A moment bootstrap for the Hubbard model on the sawtooth chain at n = 1

Spin-½ electrons move on an infinite one-dimensional lattice with sites A and B in each cell. Each cell's bonds, with the far end's cell offset in brackets, are of two types:
  α (base): A–A(1), with t = 1
  β (teeth): A–B, B–A(1), with t = 2
Coordination numbers are 4 for A, and 2 for B.

  H = −Σ_bonds t T_ij + Σ_sites U d_i,

with T_ij = Σ_σ (c†_iσ c_jσ + h.c.), n_i = n_i↑ + n_i↓ and d_i = n_i↑ n_i↓. Here U = 12. There is n = 1 electron per site, and e is the ground-state energy per site. Which families of operators raise the lower bound on e most?

Bounds on e are rounded outwards (lower ones down, upper ones up). Gaps and percentages come from the rounded bounds.

For any operators O_a, the matrix ⟨O_a† O_b⟩ is positive semidefinite. The expectation values (moments) of a ground state averaged over the symmetries of H obey this. So the least energy of all symmetric moments that do, and that have the given density, is a lower bound, which a sum of squares certifies. Sites are named by position, so B1 is site B of cell 1. The equations of motion
  [c↑(A1), H] = −[c↑(A0) + c↑(A2)] − 2 [c↑(B0) + c↑(B1)] + 12 n↓(A1) c↑(A1),
  [c↑(B0), H] = −2 [c↑(A0) + c↑(A1)] + 12 n↓(B0) c↑(B0)
suggest which O to try.

Positive density matrices on single bonds, kept throughout, give e ≥ −2.8310. At that optimum the amplitudes g = ⟨c†_i↑ c_j↑⟩ around site A have Σg² = 4 × 0.4287² ≈ 0.735, above Pauli's limit ⟨n↑⟩(1 − ⟨n↑⟩) = 0.500 × 0.500 ≈ 0.250. Operators are taken from windows: those of radius 0 to 5, counted in bonds, around the site B0 hold 1, 3, 7, 11, 15 and 19 sites. Taking as O every c_i and c†_i in the largest window gives −2.0965. That optimum has Σg² = 2 × 0.1828² + 2 × 0.2816² ≈ 0.225. The site is empty, spin up, spin down or doubly occupied with probabilities 0.047, 0.4565, 0.4565 and 0.040, for which Cauchy–Schwarz allows 0.4565(√0.047 + √0.040)² ≈ 0.079, so no state has these moments. Adding b_iσ = (2n_i,−σ − 1)c_iσ gives −1.1579. With windows of radius 0, 1, 2, 3 and 5 this bound is −2.8310, −1.3745, −1.1626, −1.1579 and −1.1579.

Upper bounds come from trial states. Uncorrelated sites, filled at random so as to minimize just the on-site terms, have energy 0. A Hartree–Fock state (local spins up to 0.44, hardly any net spin) gives e ≤ −0.6551. Matrix-product states of bond dimension 16, 40 and 100 give e ≤ −0.8578, −0.8597 and −0.8599. A gap is the distance from a lower bound to −0.8599, relative to the energy 0.8599 gained over the uncorrelated sites.

Each round now tries every remaining family and keeps the best. One-site operators fill the window of radius 2, and the others that of radius 1, which has 3 bonds. Here a pair i, j is a bond; a triple i, j, k is any three connected sites; ñ_i = n_i − 1; S is the spin. Adjoints and all spin components are included. The 3-site ρ is the density matrix of the sites A0 B0 A1, B0 A1 B1, A0 A1 B1 and A0 A1 A2. A ground state also has ⟨[H, O]⟩ = 0, which is tried for number-conserving O of low degree whose equation needs no new moments. Each entry is the rise of the rounded lower bound, in percent of the distance 0.2980 from −1.1579 to the upper bound, and 0 stands for anything under 0.05.
family | new moments at first | round 1 | round 2 | round 3 | round 4 | round 5 | round 6
{n_i, n_i², S_i, c†_i c_j} | 52 | 15.4 | 0.3 | 0 | 0 | 0 | 0
{c_i c_i, c_i c_j} | 18 | 0.1 | 0 | 0 | 0 | 0 | 0
ñ_i c_j | 103 | 11.1 | 2.7 | 0.7 | 1.4 | kept | kept
S_i c_j | 104 | 52.5 | kept | kept | kept | kept | kept
c†_i c_j c_j | 106 | 6.7 | 2.2 | 0.9 | 1.2 | 1.1 | kept
S_i S_j | 2 | 0 | 0 | 0.8 | 0 | 0 | 0
ñ_i ñ_j | 2 | 0 | 0 | 0 | 0 | 0 | 0
S_i b_j | 104 | 39.8 | 14.3 | kept | kept | kept | kept
ñ_i b_j | 103 | 9.8 | 0.8 | 0.8 | 0.8 | 0.7 | 0.4
c†_i c_j c_k | 109 | 10.5 | 3.2 | 1.6 | 0.6 | 0.3 | 0.4
ñ_i ñ_j c_k | 65 | 0 | 0 | 0.1 | 0.3 | 0.1 | 0.1
3-site ρ | 210 | 46.7 | 6.6 | 4.1 | kept | kept | kept
⟨[H, O]⟩ = 0 | 0 | 0 | 0.2 | 0.2 | 0.5 | 0.7 | 0.7
Once S_i b_j is in, the gain from S_i S_j grows from 0% to 0.8%. Most of what 3-site ρ offered in round 1 is also supplied by S_i c_j.

In the ladder each row adds to those above it. The last columns are some uncertified means at one optimum. Sums and limits use their unrounded values.
added | moments | largest matrix | seconds for this solve alone | lower bound | gap | d_i on A | d_i on B | T_ij on α | T_ij on β | S_i·S_j on α | Σg² | its Cauchy–Schwarz limit
bonds only | 22 | 4 | <0.1 | −2.8310 | 229% | 0.121 | 0.121 | 1.715 | 1.715 | −0.568 | 0.735 | 0.184
c_i | 46 | 19 | <0.1 | −2.0965 | 144% | 0.040 | 0.047 | 0.731 | 1.127 | −0.544 | 0.225 | 0.079
b_i | 102 | 38 | <0.1 | −1.1579 | 35% | 0.066 | 0.058 | 0.371 | 0.858 | −0.395 | 0.109 | 0.117
S_i c_j | 206 | 44 | <0.1 | −1.0014 | 16% | 0.067 | 0.065 | 0.215 | 0.843 | 0.074 | 0.095 | 0.114
S_i b_j | 306 | 50 | 0.1 | −0.9589 | 12% | 0.070 | 0.064 | 0.157 | 0.840 | 0.112 | 0.091 | 0.116
3-site ρ | 472 | 50 | 0.3 | −0.9466 | 10% | 0.070 | 0.063 | 0.159 | 0.834 | 0.128 | 0.090 | 0.117
ñ_i c_j | 552 | 56 | 0.2 | −0.9425 | 9.6% | 0.070 | 0.063 | 0.154 | 0.832 | 0.128 | 0.089 | 0.117
c†_i c_j c_j | 632 | 62 | 0.4 | −0.9392 | 9.2% | 0.069 | 0.063 | 0.153 | 0.827 | 0.127 | 0.089 | 0.116
⟨[H, O]⟩ = 0 | 632 | 62 | 0.4 | −0.9370 | 9.0% | 0.069 | 0.062 | 0.141 | 0.826 | 0.129 | 0.088 | 0.116
all the others at once | 888 | 77 | 0.8 | −0.9327 | 8.5% | 0.069 | 0.061 | 0.129 | 0.824 | 0.137 | 0.087 | 0.115
A spin with four neighbours has Σ_j S_i·S_j ≥ −1.5. In the row 'b_i', site A holds a spin with probability 0.865, which allows −1.298, yet the sum is −1.933. The later rows respect this to 0.01 at that site.

From the bound −0.9370 after round 6, leaving out c_i costs 0.0917; b_i costs 0.0452; S_i c_j costs 0.0243; S_i b_j costs 0.0188; 3-site ρ costs 0.0119; ñ_i c_j costs 0.0046; c†_i c_j c_j costs 0.0033; ⟨[H, O]⟩ = 0 costs 0.0022.

The gap 0.0728 of the best bound splits among the terms of H by the difference of their uncertified means:
term | coefficient per site | mean in the bound | in the best trial state | part of the gap
d_i on A | 6 | 0.06869 | 0.06560 | −0.0185
d_i on B | 6 | 0.06127 | 0.05611 | −0.0310
T_ij on α bonds | −0.5 | 0.12859 | 0.08481 | 0.0219
T_ij on β bonds | −2 | 0.82405 | 0.77389 | 0.1003
These approximate parts add up to 0.0727.

Result: −0.9327 ≤ e ≤ −0.8599, a gap of 8.5%. The best mean-field energy found, −0.6551, is too high by 0.2048 to 0.2776.